The ³I terms of f⁶ with a reversed quadrupole force: a test of Hund's first rule by pair counting

Six electrons occupy the 14 states of one l = 3 shell, without spin–orbit coupling. They interact with the Slater–Condon parameters F₂ = −5, F₄ = 9 and F₆ = 1 (F₂ = F²/225, F₄ = F⁴/1089, F₆ = F⁶/7361.64, and F⁰ is dropped). Bound E, the lowest of the six ³I terms, and compare it with the term that Hund's rules pick.

Bounds are rounded outwards (lower ones down, upper ones up). Gaps and percentages come from the printed numbers.

H = Σ V_λ n_λ, where n_λ counts the pairs of orbital angular momentum λ, and the V_λ for λ = 0, 1, … are
¹S: 60 F₂ + 198 F₄ + 1716 F₆ = 3198
³P: 45 F₂ + 33 F₄ − 1287 F₆ = −1215
¹D: 19 F₂ − 99 F₄ + 715 F₆ = −271
³F: −10 F₂ − 33 F₄ − 286 F₆ = −533
¹G: −30 F₂ + 97 F₄ + 78 F₆ = 1101
³H: −25 F₂ − 51 F₄ − 13 F₆ = −347
¹I: 25 F₂ + 9 F₄ + F₆ = −43
Hund's term ⁷F occurs once and contains the determinant with m = 3, 2, 1, 0, −1, −2 up. That has n₁ = 15/7, n₃ = 5 and n₅ = 55/7, so E(⁷F) = −7995.

Minimizing ⟨H⟩ over mean n_λ ≥ 0, under conditions that every state obeys, bounds E from below. Of the 15 pairs, spin 1 makes Y = n₁ + n₃ + n₅ = S(S + 1)/2 + 3·6·4/8 = 10 triplets. L = 6 fixes X = 2 n₁ + 6 n₂ + 12 n₃ + 20 n₄ + 30 n₅ + 42 n₆ at 42 + 6·4·12 = 330. So E ≥ −9265, at n₁ = 45/7, n₅ = 25/7 and n₆ = 5. The squares of the charge and spin multipoles of rank k ≤ 6 can't be negative: G_k = 6 + 2 Σ R_k n_λ ≥ 0 and G′_k = 18 + 2 (Σ_(λ odd) − 3 Σ_(λ even)) R_k n_λ ≥ 0, with the 6j symbol R_k = 7(−1)^λ{3 3 λ; 3 3 k}. With v particles unpaired (the seniority), the quasi-spin Casimir gives n₀ = (6 − v)(10 − v)/28. The levels divide into 2 with v = 4 and 4 with v = 6, so n₀ ≤ 3/7.

Each step imposes the violated condition that raises the bound most. Bounds come from the unrounded minima.
1. G₆ = 6 + (1716 n₀ − 1287 n₁ + 715 n₂ − 286 n₃ + 78 n₄ − 13 n₅ + n₆)/858 is −3.69 there. Imposing G₆ ≥ 0 gives E ≥ −8070, at n₁ ≈ 4.70, n₂ ≈ 1.35, n₅ ≈ 5.30 and n₆ ≈ 3.65. In its place, G′₁ (which was −15) would give −8192 and G₃ (which was −2.3) would give −8831.
2. G₃ = 6 − (6 n₀ + 3 n₁ − n₂ − 3 n₃ − n₄ + 3 n₅ − n₆)/3 is −7/3 there. Imposing G₃ ≥ 0 gives E ≥ −7876, at n₁ ≈ 4.30, n₂ ≈ 1.08, n₃ = 7/6, n₅ ≈ 4.54 and n₆ ≈ 3.92.
3. G′₁ = 18 + (36 n₀ − 11 n₁ + 27 n₂ − 6 n₃ + 6 n₄ + 3 n₅ − 27 n₆)/6 is −1.6 there. Imposing G′₁ ≥ 0 gives E ≥ −7758, at n₁ = 33/8, n₂ = 29/24, n₃ = 7/6, n₅ = 113/24 and n₆ = 91/24.
Now all 12 hold. The linear program's multipliers give a certificate, in which no term after the first is negative in this sector. Using Σ n_λ = 15,
H = −7758 + 3941 n₀ + (3850/3) n₄ + 186 G₃ + 74 G′₁ − 128 (Y − 10) + (149/6) (X − 330) ≥ −7758.

The best ³I vector in 24 determinants, with n_λ ≈ 0.03, 2.02, 1.37, 3.00, 0.87, 4.98, 2.74, gives E ≤ −5227. Its excess of 2531 over −7758 comes from the certificate's terms (multiplier times value in the unrounded state), led by (3850/3)·0.868 for n₄ (44%), 186·3.60 for G₃ (26%), 74·8.68 for G′₁ (25%) and 3941·0.0265 for n₀ (4%). The other 1% is rounding. The linear program (2 ms) leaves a gap of 91% of 2768, that vector's distance to ⁷F. For O cubic in the fermion operators, O†O + OO† ≥ 0 has no three-body part. These T1 and T2 conditions (80 ms) raise the bound to −6464 (gap 45%).
So 1531 ≤ E − E(⁷F) ≤ 2768, with the lower bound from the run with T1 and T2, whose own certificate isn't printed. The ³I terms obey Hund's first rule, as is proved from step 2 on.

Lower and upper bounds on the lowest term of each of these types, measured from ⁷F:
term | how many | linear program | + T1, T2 | at most
³D | 5 | −379 | 434 | 2641
³F | 9 | −296 | 601 | 1716
³G | 7 | −185 | 843 | 2248
³H | 9 | −47 | 1153 | 2109
³I | 6 | 237 | 1531 | 2768
³K | 6 | 584 | 1978 | 2891
³L | 3 | 982 | 2494 | 3380
³M | 3 | 1429 | 3077 | 3828
³N | 1 | 1925 | 3729 | 4833